Quantum free energy of a sextic well with a negative quartic term at T = 1/2

With ħ and Boltzmann's constant 1, H = p²/2 + V on the whole line, and V = (1/4)x⁶ − (3/8)x⁴. Bound F = −T ln Z, where Z = tr e^(−H/T).

Bounds are rounded outwards (lower ones down, upper ones up), and the gaps between them come from the printed numbers, unless stated otherwise.

Take a Gaussian state centred at 0 with variances 2/5 in x and 4/5 in p. By Wick, ⟨x⁶⟩ = 24/25 and ⟨x⁴⟩ = 12/25, so ⟨H⟩ = 2/5 + 6/25 − 9/50 = 23/50. The variances' product is (n + ½)² = 8/25, and that Bose occupation n gives the entropy S = (n + 1)ln(n + 1) − n ln n ≈ 0.2467. Any state has ⟨H⟩ − TS ≥ F (Gibbs–Bogoliubov), so F ≤ 0.3367.

Oscillator states |n⟩ of frequency 4/3 have ⟨H⟩ ≈ 0.26367n³ + 0.079102n² + 0.87760n + 0.37288, whose lowest values are 0.373, 1.593, 4.554, 10.837, 22.024. By Peierls's inequality their Boltzmann factors sum to at most Z, so all those with n ≤ 39 together give F ≤ 0.3311.

From below, V = (15/64)x² − 25/64 + P with P = ((1/4)x² + 1/4)(x² − 5/4)² ≥ 0. Dropping P lowers every level, and leaves a harmonic well with floor −25/64 and ω² = 15/32. The floor plus T ln(2 sinh(ω/2T)), about −0.39063 + 0.19562, gives F ≥ −0.1951.

Golden–Thompson, tr e^(A+B) ≤ tr e^A e^B, puts F above its classical value: Z ≤ √(T/2π) ∫e^(−V/T). The first factor is 0.28209, and interval arithmetic puts the integral at most 3.0322, so F ≥ 0.0781. Keeping ω²x²/2 with the kinetic energy, for ω = 1, Mehler's kernel gives Z ≤ √(ω/(2π sinh(ω/T))) ∫exp((κx² − V)/T) with κ = ω²/2 − Tω tanh(ω/2T) ≈ 0.1192. The first factor is 0.20948, and with κ unrounded the integral is at most 3.5906, so F ≥ 0.1424.

Jensen's inequality for paths about their centroid (Feynman–Hibbs) smears V with variance 1/(12T) = 1/6 into (1/4)x⁶ + (1/4)x⁴ − (1/16)x² − 1/72. The same formula then bounds Z from below, with an integral of at least 1.9567, so F ≤ 0.2972. Binding paths to their centroid with frequency ω = 3/2 (Feynman–Kleinert) cuts the variance to v = (T/ω²)(u coth u − 1) ≈ 0.1460416, where u = ω/2T, and adds T ln(sinh u/u) − ω²v/2 ≈ 0.0108625. The potential is then about 0.25x⁶ + 0.1727x⁴ − 0.08865x² − 0.001451. Unrounded, it gives an integral of at least 2.0202, so F ≤ 0.2812.

Another split, picked for its gap in a larger basis, is V = (45/16)x² − 175/32 + P with P = ((1/4)x² + 7/8)(x² − 5/2)². Now keep P, and let Π project on the harmonic well's lowest states. The levels of ΠHΠ bound F from above. Replacing P by the smaller PΠ(ΠPΠ)⁻¹ΠP (Bazley–Fox) bounds it from below, and changes only finitely many harmonic levels, so the rest sum exactly. Gaps are relative to the estimated mean energy above V's minimum, Δ ≈ 0.571.
states | F ≥ | F ≤ | gap/Δ | time
2 | −0.295 | 0.535 | 145% | <0.01 s
4 | 0.245 | 0.275 | 5.3% | <0.01 s
6 | 0.247 | 0.264 | 3.0% | <0.01 s
8 | 0.2525 | 0.2544 | 0.33% | <0.01 s
12 | 0.25303 | 0.25323 | 0.035% | <0.01 s
16 | 0.253107 | 0.253136 | 0.0051% | <0.01 s
24 | 0.2531145 | 0.2531149 | 7.0×10⁻⁵% | <0.01 s
With 8 states the first levels lie in [0.317, 0.319], [1.325, 1.330], [3.00, 3.04], [5.16, 5.21], [7.57, 8.14]. With the first split, 12 states would leave an unrounded gap of 6.3% of Δ. That split's harmonic bound beats the first row's lower bound.

These are the bounds on F over a range of temperatures, with each simple method's parameters chosen anew.
T | harmonic: F ≥ | classical: F ≥ | Mehler: F ≥ | 24 states | Gaussian: F ≤ | Peierls: F ≤ | Hibbs: F ≤ | Kleinert: F ≤
2 | −2.089 | −1.177 | −1.127 | [−1.053, −1.052] | −0.731 | −0.864 | −1.045 | −1.047
1 | −0.694 | −0.198 | −0.143 | [−0.048, −0.047] | 0.115 | 0.071 | −0.029 | −0.034
1/2 | −0.196 | 0.078 | 0.142 | [0.253, 0.254] | 0.337 | 0.332 | 0.298 | 0.282
1/4 | −0.045 | 0.109 | 0.180 | [0.313, 0.314] | 0.371 | 0.371 | 0.425 | 0.358
1/8 | −0.012 | 0.071 | 0.147 | [0.317, 0.318] | 0.373 | 0.372 | 0.995 | 0.370